Quantum bond vibrations in a C₁₈H₁₄ skeleton with one five-membered ring, one six-membered ring and one seven-membered ring

In a Su–Schrieffer–Heeger model without Coulomb terms, 18 π electrons in all, each of spin ½, move on 18 carbon atoms, bonded along 1–2–3–4–5–6–7–8–9–10–11–5, 3–18–17–16–15–4, 6–14–13–12–7. The one-electron matrix h has −t on each of the 20 bonds, and each t is the coordinate of its own untruncated oscillator, with the potential (t − 1)²/κ and the quantum ω. In units of an unstrained bond's hopping, κ = 0.4 and ω = 0.05. Enclose the ground energy E, counted from the free oscillators' zero-point energy.

Bounds are rounded outwards (lower ones down, upper ones up), and both terms of a bond's energy are rounded so as to lower it. The tables' gaps come from the printed numbers.

At t = 1, det(x + h) = (x − 1)(x² − 2)(x¹⁵ + x¹⁴ − 17x¹³ − 17x¹² + 110x¹¹ + 108x¹⁰ − 342x⁹ − 322x⁸ + 533x⁷ + 467x⁶ − 399x⁵ − 311x⁴ + 134x³ + 88x² − 16x − 8). The occupied Hückel levels are −2.437, −2.150, −1.668, −1.491, −1.414, −1.000, −0.839, −0.653, −0.459, which before rounding give −24.220. A Lewis structure that doubles 1–2, 3–18, 4–15, 5–11, 6–14, 7–8, 9–10, 12–13, 16–17, at t = 1.4, gives E ≤ −9·2.4 = −21.6.

At any geometry the electrons' energy is at least −tr|X|, with X = h − μ, and tr|X| ≤ tr(A + XA⁻¹X)/2 for every matrix A > 0. That is quadratic in the t's, so H lies above a set of softened harmonic oscillators. For μ = 0 and a diagonal A, each atom adds −A/2. A bond gains −ct², with c the mean of 1/A on its two atoms, and its ground energy is −c/(1 − κc) + (ω/2)(√(1 − κc) − 1).
A = 1.9, as in McClelland's bound, gives E ≥ −18·0.95 − 20(0.6667 + 0.0028) = −30.49. Better, take A = 1.4 on the one atom with one bond, 1.8 on the twelve atoms with two bonds and 2.2 on the five atoms with three bonds:
one bond of type 1–2: c = 40/63, 1 − κc = 47/63, energy −0.8511 − 0.0035
eight bonds of type 2–2: c = 5/9, 1 − κc = 7/9, energy −0.7143 − 0.003
seven bonds of type 2–3: c = 50/99, 1 − κc = 79/99, energy −0.633 − 0.0027
four bonds of type 3–3: c = 5/11, 1 − κc = 9/11, energy −0.5556 − 0.0024
So E ≥ −(1·1.4 + 12·1.8 + 5·2.2)/2 − 1·0.8546 − 8·0.7173 − 7·0.6357 − 4·0.558 = −30.2749.

From above, relaxing the bonds to t = 1 + κp, with p the bond order, moves the levels to −2.98, −2.66, −2.09, −1.85, −1.79, −1.26, −1.06, −0.87, −0.59, at an elastic cost of 3.041. From the unrounded levels, that determinant gives E ≤ −27.252, and mixing in states with one phonon and one electron–hole pair gives E ≤ −27.274 (20 ms). The unrounded levels' HOMO–LUMO gap goes from 0.772 to 1.001. The tables give upper minus lower bound relative to the upper bound's gain over Hückel, here 3.054. The choice A = |X|, with μ at the Fermi level, makes the inequality exact at one geometry. At the relaxed one its diagonal is 1.26, 1.70, 1.92, 1.92, 1.87, 1.88, 1.91, 1.58, 1.64, 1.63, 1.60, 1.56, 1.64, 1.57, 1.64, 1.68, 1.67, 1.64. The first two rows are worked above, and each later bound is a separate certificate with a full matrix A.
A | E ≥ | gap
a number | −30.49 | 105%
by number of bonds | −30.2749 | 98%
|X| with every t ≈ 1.24 | −27.383 | 3.6%
|X| at the relaxed geometry | −27.340 | 2.2%
optimized (20 ms) | −27.340 | 2.2%

At the relaxed geometry the comparison potential touches the true one and is convex, so for classical nuclei that geometry is the global minimum (to 10⁻⁶ in energy). The optimized A leaves frequencies of 0.74 to 0.90 times ω. Against the determinant it loses 0.088, 0.58% of that in the potential's minimum and 99.42% in zero-point energy, while the phonon admixture gains 0.022. Uncertified:
bonds | Hückel p | relaxed t | mean t in the lower bound
1–2 | 0.90 | 1.37 | 1.37
2–3 | 0.42 | 1.15 | 1.15
3–4 | 0.55 | 1.23 | 1.23
3–18, 9–10 | 0.62 | 1.25 | 1.25
4–5 | 0.41 | 1.15 | 1.16
4–15 | 0.61 | 1.25 | 1.25
5–6 | 0.53 | 1.22 | 1.21
5–11 | 0.60 | 1.24 | 1.24
6–7 | 0.42 | 1.16 | 1.16
6–14 | 0.61 | 1.25 | 1.24
7–8 | 0.58 | 1.23 | 1.23
7–12 | 0.59 | 1.24 | 1.24
8–9, 17–18 | 0.67 | 1.27 | 1.27
10–11 | 0.66 | 1.27 | 1.27
12–13 | 0.66 | 1.26 | 1.26
13–14, 16–17 | 0.65 | 1.26 | 1.26
15–16 | 0.68 | 1.27 | 1.27

one change | range of relaxed t | E ≥, relaxed A | E ≥, optimized A | E ≤ | gap
ω = 0.03 | as above | −27.305 | −27.305 | −27.266 | 1.3%
ω = 0.3 | as above | −27.776 | −27.759 | −27.368 | 12%
ω = 0.5 | as above | −28.125 | −28.081 | −27.429 | 20%
ω = 1 | as above | −28.997 | −28.845 | −27.549 | 39%
κ = 0.1 | 1.04 to 1.09 | −25.001 | −25.001 | −24.982 | 2.5%
κ = 0.2 | 1.08 to 1.18 | −25.781 | −25.781 | −25.746 | 2.3%
κ = 0.3 | 1.12 to 1.28 | −26.561 | −26.560 | −26.510 | 2.2%
κ = 1.2 | 1.37 to 2.14 | −33.585 | −33.579 | −33.409 | 1.9%
κ = 1.5 | 1.43 to 2.43 | unstable | −35.935 | −35.719 | 1.9%